Contact wells on a network of wires

A network has the vertices A, B, C, D, E, wires of lengths AB = 2, AC = 2, BD = 1, AE = 1 and AD = 2, and two infinite leads at A and one infinite lead at E. A continuous ψ on it has the energy ∫ψ′² − Σgᵢψ(i)², with g = (1/2, 1/2, 1/2, 3, 2) at the vertices. Enclose the lowest energy E₀.

Bounds are rounded outwards (lower ones down, upper ones up). Gaps and percentages come from the rounded numbers as printed.

At fixed values v on the wells, the least ∫(ψ′² + κ²ψ²) is κv·Mv. A stretch of length L adds coth κL to M's diagonal at both ends and −1/sinh κL between them, and a half-line adds 1. So E₀ ≥ −κ² exactly when κM − diag g ≥ 0, and as no off-diagonal entry is positive it is enough that κ(Mv)ᵢ ≥ gᵢvᵢ for one positive v. Rational e^κ makes M rational.

κ = ln 7 gives (coth, 1/sinh) = (25/24, 7/24) for L = 1 and (1201/1200, 49/1200) for L = 2. With v = (1, 1, 1, 1, 1),
  (563/100) ln 7 ≥ 1/2, as (Mv)₁ = 7253/1200 − 49/1200 − 49/1200 − 49/1200 − 7/24 = 563/100
  (171/100) ln 7 ≥ 1/2, as (Mv)₂ = −49/1200 + 817/400 − 7/24 = 171/100
  (24/25) ln 7 ≥ 1/2, as (Mv)₃ = −49/1200 + 1201/1200 = 24/25
  (171/100) ln 7 ≥ 3, as (Mv)₄ = −49/1200 − 7/24 + 817/400 = 171/100
  (7/4) ln 7 ≥ 2, as (Mv)₅ = −7/24 + 49/24 = 7/4
so E₀ ≥ −ln²7 > −3.79.

κ = ln 5 gives (coth, 1/sinh) = (13/12, 5/12) for L = 1 and (313/312, 25/312) for L = 2. With v = (1, 1, 1, 3, 1),
  (823/156) ln 5 ≥ 1/2, as (Mv)₁ = 1901/312 − 25/312 − 25/312 − 25/104 − 5/12 = 823/156
  (59/78) ln 5 ≥ 1/2, as (Mv)₂ = −25/312 + 217/104 − 5/4 = 59/78
  (12/13) ln 5 ≥ 1/2, as (Mv)₃ = −25/312 + 313/312 = 12/13
  (899/156) ln 5 ≥ 9, as (Mv)₄ = −25/312 − 5/12 + 651/104 = 899/156
  (5/3) ln 5 ≥ 2, as (Mv)₅ = −5/12 + 25/12 = 5/3
so E₀ ≥ −ln²5 > −2.60.

κ = ln(9/2) gives (coth, 1/sinh) = (85/77, 36/77) for L = 1 and (6577/6545, 648/6545) for L = 2. Then v = (0, 1, 0, 3, 0) has Mv = (−2592/6545, 4622/6545, 0, 498/85, 0), and κv·Mv = (4622/6545 + 1494/85) ln(9/2) < 1/2 + 27 = Σgv². So E₀ ≤ −ln²(9/2) < −2.26.

So −2.60 ≤ E₀ ≤ −2.26, a gap of 15% of |E₀|. Numerically (uncertified) E₀ ≈ −2.288. On the same scale the lower bounds −3.79 and −2.60 miss it by 66% and 14%, and the upper by 1.2%.